The three lowest ¹Pᵉ levels of Fe²²⁺, by Lehmann's method

Fe²²⁺ has four electrons around a clamped point nucleus of charge Z = 26. In the continuum, H = Σᵢ(pᵢ²/2 − 26/rᵢ) + Σᵢ<ⱼ 1/rᵢⱼ hartree. The sector ¹Pᵉ has spin 0, L = 1 and even parity, with multiplets at E₁ ≤ E₂ ≤ …. Enclose E₁, E₂ and E₃.

Bounds and ranges are rounded outwards (lower ends down, upper ends up), with c and η rounded up. Gaps and the last table's ranges come from the printed numbers.

For a large nuclear charge Z, first-order perturbation theory gives:
order as Z → ∞ | configuration | energy | at Z = 26
1 | 1s²2p3p | −(85/72)Z² + 1.3878Z | −761.97
2 | 1s²2p4p | −(37/32)Z² + 1.2659Z | −748.71
3 | 1s²2p5p | −(229/200)Z² + 1.2060Z | −742.66
4 | 1s²2p6p | −(41/36)Z² + 1.1726Z | −739.40

Lehmann's method needs a proved count of the ¹Pᵉ levels below some ρ. Bazley's inequality 1/r₁₂ ≥ P(P r₁₂ P)⁻¹P gives solvable Hamiltonians below H, where P projects on pairs from a set of hydrogenic and compact Slater-type orbitals. All omitted orbitals of each l are lowered to the first of them (marked ≥) and feel no repulsion, so the lowest state that uses one is infinitely degenerate, and caps every bound.
orbitals | states | cap (core + omitted orbitals) | E₁ ≥ | E₂ ≥ | E₃ ≥ | E₄ ≥
no repulsion | – | – | −798.056 | −781.625 | −774.02 | −769.889
1s, 2p–6p | 310 | ²P° + ≥7p at −745.059 | −769.119 | −755.456 | −749.216 | −745.870
1s, 2p–6p + 2 compact | 696 | ²P° + ≥7p at −741.615 | −765.525 | −751.957 | −745.752 | −742.420
1s, 2p–6p + 5 compact | 1847 | ²P° + ≥7p at −740.551 | −764.282 | −750.814 | −744.656 | −741.347
1s, 2p–7p + 9 compact | 7998 | ²P° + ≥8p at −738.495 | −763.708 | −750.281 | −744.141 | −740.825
1s, 2p–7p + 25 compact | 124037 | ²P° + ≥8p at −738.133 | −763.216 | −749.809 | −743.699 | −740.414

From above, 500 Gaussians exp(−Σ aᵢⱼ rᵢ·rⱼ) times one component of u × v, with u and v linear in the rᵢ, projected on ¹Pᵉ, give E₁ ≤ −762.8582, E₂ ≤ −749.4652 and E₃ ≤ −743.344. E₁ and E₂ are at least 13 apart; E₂ and E₃ are at least 5.7 apart; E₃ and E₄ are at least 2.9 apart. So exactly three levels lie below ρ = −740.414.

If (H − x)(H − ρ)/(H + c) is negative on a j-dimensional trial space, with H + c > 0, at least j levels lie between x and ρ. For normalized Ritz vectors ψᵢ with values Uᵢ, the inverse is needed only on Rᵢ = (H − Uᵢ)ψᵢ, and only from above (Goerisch). Split H into kinetic and potential energy, T + V. In this sector H ≥ −763.216, so a dilation gives 0.85T + V ≥ −763.216/0.85. Hence H + c ≥ 0.15(T + 400) for c = 958 ≥ 0.15 × 400 + 763.216/0.85. Heat kernels then give a matrix η ≥ ⟨Rᵢ,(T + 400)⁻¹Rⱼ⟩. As (ρ + c)/0.15 ≤ 1460, level i loses about 1460ηᵢᵢ/(ρ − Uᵢ) while that is well below the spacings. Otherwise a higher vector's loss can drag down the levels beneath it. The proved bounds solve the whole 3×3 problem, in ball arithmetic.
25 Gaussians (3.7 s):
  U₁ = −761.182, ‖R₁‖² = 109000, η₁₁ = 1.44, proved E₁ ≥ −937
  U₂ = −747.636, ‖R₂‖² = 109000, η₂₂ = 1.45, proved E₂ ≥ −870
  U₃ = −741.496, ‖R₃‖² = 109000, η₃₃ = 1.51, proved E₃ ≥ −827.2
70 Gaussians (18 s):
  U₁ = −762.750, ‖R₁‖² = 33700, η₁₁ = 0.0848, proved E₁ ≥ −792.9
  U₂ = −749.335, ‖R₂‖² = 34400, η₂₂ = 0.107, proved E₂ ≥ −768.4
  U₃ = −743.200, ‖R₃‖² = 35200, η₃₃ = 0.124, proved E₃ ≥ −765.1
200 Gaussians (110 s):
  U₁ = −762.852, ‖R₁‖² = 10800, loss ≈ 1460 × 0.00573/22.4 = 0.37, proved E₁ ≥ −763.225
  U₂ = −749.457, ‖R₂‖² = 11000, loss ≈ 1460 × 0.00734/9.04 = 1.2, proved E₂ ≥ −750.67
  U₃ = −743.335, ‖R₃‖² = 11100, loss ≈ 1460 × 0.00791/2.92 = 4.0, proved E₃ ≥ −747.16
500 Gaussians (760 s):
  U₁ = −762.8582, ‖R₁‖² = 3050, loss ≈ 1460 × 4.23×10⁻⁴/22.4 = 0.028, proved E₁ ≥ −762.8856
  U₂ = −749.4652, ‖R₂‖² = 3080, loss ≈ 1460 × 5.30×10⁻⁴/9.05 = 0.086, proved E₂ ≥ −749.5503
  U₃ = −743.344, ‖R₃‖² = 3130, loss ≈ 1460 × 6.80×10⁻⁴/2.93 = 0.34, proved E₃ ≥ −743.680

Lower bounds with 500 Gaussians, and gaps relative to binding energies of about 30.3, 16.9 and 10.7:
method | E₁ | E₂ | E₃
comparison Hamiltonian | −763.216 (1.2%) | −749.809 (2.0%) | −743.699 (3.3%)
Lehmann without the weight 1/(H + c) | −1814 (3500%) | −1091 (2000%) | −899 (1500%)
one vector, ρ = the next comparison level | −762.9031 (0.15%) | −749.597 (0.78%) | −743.680 (3.1%)
one vector, ρ = the bound just proved for the level above | −762.9025 (0.15%) | −749.597 (0.78%) | −743.680 (3.1%)
all three vectors together | −762.8856 (0.090%) | −749.5503 (0.50%) | −743.680 (3.1%)
For E₁, moving ρ from −749.809 to −740.414 by including the higher vectors narrows the gap by a factor of 1.6.

A core with L = 0 and even parity can't couple with a free electron to Pᵉ. The ¹Pᵉ continuum starts at the lowest ²P° level of Fe²³⁺, which a separate calculation puts in [−732.601, −732.599]. The best enclosures follow, with each binding energy also written as 264.5/ν². The last two columns are the trial states', and uncertified.
i | Eᵢ | Eᵢ − E₁ | binding | ν | ⟨Σrᵢ⟩ | repulsion
1 | [−762.8856, −762.8582] | 0 | [30.257, 30.287] | [2.9551, 2.9567] | 0.853 | 34.31
2 | [−749.5503, −749.4652] | [13.30, 13.43] | [16.864, 16.952] | [3.950, 3.961] | 1.30 | 31.40
3 | [−743.680, −743.344] | [19.17, 19.55] | [10.74, 11.09] | [4.883, 4.963] | 1.89 | 29.99